Free energy of the two-species Widom–Rowlinson gas on the dual bow-tie lattice

The infinite dual bow-tie lattice has sites A, B and C in each cell (x,y). The bonds are A–B, A–B(1,0), A–C(0,−1), B–C, B–C(−1,0) and their translates, where a bare letter means cell 0. Each site is empty (0, with n = 0) or holds a particle a or b (n = 1). cᵢⱼ is 1 for two particles of different species and otherwise 0. The Boltzmann weight has a factor (1 − cᵢⱼ) for each bond and 5^nᵢ for each site. Z sums these weights on a box of N sites with free boundaries. Bound p = lim (ln Z)/N, which is −βf per site.

Bounds are rounded outwards (lower ones down, upper ones up). Gaps and percentages come from the printed numbers.

Give the states 0, a, b independent probabilities (1/6, 5/6, 0) on every site, which breaks no exclusion. By Gibbs–Bogoliubov, p is at least any state's entropy plus its mean log weight, here 0.4506 + (5/6) ln 5, so p ≥ 1.7917.

Order the sites by y, then x, then letter, and write the weight as a product of one factor W per site, which depends on that site and on a few earlier ones, its shield. Summing over the last site turns its W into a number R(shield), and so on backwards, so each site multiplies Z by between min R and max R. Moving a positive factor from some sites in one W to their translates in another leaves p unchanged, and can make R more even. Each site is numbered 0, and its shield 1, 2, … is the first k of its list, but always includes those before the semicolon, with which it interacts.
A: C(0,−1); C(−1,0), A(−1,0), C(1,−1), C(2,−1), C(3,−1), C(−2,0)
B: A, C(−1,0), A(−1,0); C(1,−1), C(2,−1), C(−2,0), C(3,−1)
C: B; A, C(1,−1), C(−1,0), C(2,−1), C(−2,0), C(3,−1)
Shield states are listed up to permuting the species. States that break an exclusion within the shield cannot occur, and are left out.

With nothing moved, only the sites that interact with site 0 matter.
A: W = (1 − c₀₁) · 5^n₀, so R(0) = 1 + 2×5 = 11, R(a) = 1 + 5 = 6.
B: W = (1 − c₀₁)(1 − c₀₂)(1 − c₀₃) · 5^n₀, so R(000) = 1 + 2×5 = 11, R(0ab) = R(a0b) = R(aab) = R(ab0) = R(aba) = R(abb) = 1, and otherwise R = 6.
C: W = (1 − c₀₁) · 5^n₀, so R(0) = 1 + 2×5 = 11, R(a) = 1 + 5 = 6.
Hence 6 × 1 × 6 ≤ e^(3p) ≤ 11 × 11 × 11, and 1.194 ≤ p ≤ 2.398.

At k = 1, move factors from 1 of A to 0 of C; 1 of B to 0 of A; 3 of B to 0 of A and 1 of C to 0 of B.
A: W = (1 − c₀₁) · 5^n₀ · (7/4)^n₁ · (3/4)^(2n₀), so R(0) = 1 + 2×45/16 = 53/8, R(a) = 7/4 + 315/64 = 427/64.
B: W = (1 − c₀₁)(1 − c₀₂)(1 − c₀₃) · 5^n₀ · (4/3)^(n₁ + n₃) · (4/7)^n₀, so R(000) = 1 + 2×20/7 = 47/7, R(0a0) = 1 + 20/7 = 27/7, R(0ab) = R(ab0) = 4/3, R(a0a) = R(aaa) = 16/9 + 320/63 = 48/7, R(a0b) = R(aab) = R(aba) = R(abb) = 16/9, and otherwise R = 36/7.
C: W = (1 − c₀₁) · 5^n₀ · (4/7)^(n₀ − n₁), so R(0) = 1 + 2×20/7 = 47/7, R(a) = 7/4 + 5 = 27/4.
Hence 53/8 × 4/3 × 47/7 ≤ e^(3p) ≤ 427/64 × 48/7 × 27/4, and 1.360 ≤ p ≤ 1.911.

Next, arbitrary moved factors are optimized for each side separately, the lower one by a local search, which tries breaking the symmetry only up to k = 6. The upper bound is then the Markov entropy decomposition, which replaces the entropy per site by that of a site given its shield. Gaps are relative to Δ ≈ 1.80, the midpoint of the best bounds.
k | shield states | p ≥ | p ≤ | gap/Δ | time
1 | 18 | 1.794 | 1.909 | 6.4% | 0.2 s
2 | 23 | 1.794 | 1.856 | 3.4% | 0.3 s
3 | 39 | 1.794 | 1.822 | 1.6% | 0.3 s
4 | 108 | 1.794 | 1.806 | 0.67% | 0.5 s
5 | 321 | 1.7945 | 1.8008 | 0.35% | 0.9 s
6 | 960 | 1.7945 | 1.7996 | 0.28% | 5 s
7 | 2,877 | 1.7945 | 1.7974 | 0.16% | 22 s

Adding C(1,−1) for A, C(1,−1) for B and C(−1,0) for C at k = 4 divides the gap by 2.3, while adding C(3,−1) for A, C(−2,0) for B and C(−2,0) for C at k = 6 removes 19% of it. The table's best lower bound uses factors that break the symmetry as the product state does. The symmetric ones found give only 1.704. The Bethe approximation, 1.7951, is not excluded by the bounds. At k = 5, the upper bound is 2.398 with nothing moved, 1.9084 with one-site factors, 1.8198 with pairs, 1.8025 with triples and 1.8008 with four-site factors, as with all factors.

The local distribution that attains the k = 7 upper bound has, uncertified, ⟨nᵢ⟩ = 0.816, against 0.833 in the product state. With the weight 5^(nᵢ) changed to w^(nᵢ), the bounds on p are these.
w | product state ≥ | k = 5 ≥ | k = 5 ≤
2 | 1.098 | 1.141 | 1.158
3 | 1.386 | 1.397 | 1.417
4 | 1.609 | 1.614 | 1.626
5 | 1.791 | 1.7945 | 1.8008
6 | 1.945 | 1.9477 | 1.9514
8 | 2.197 | 2.1980 | 2.1996
15 | 2.772 | 2.7638 | 2.7730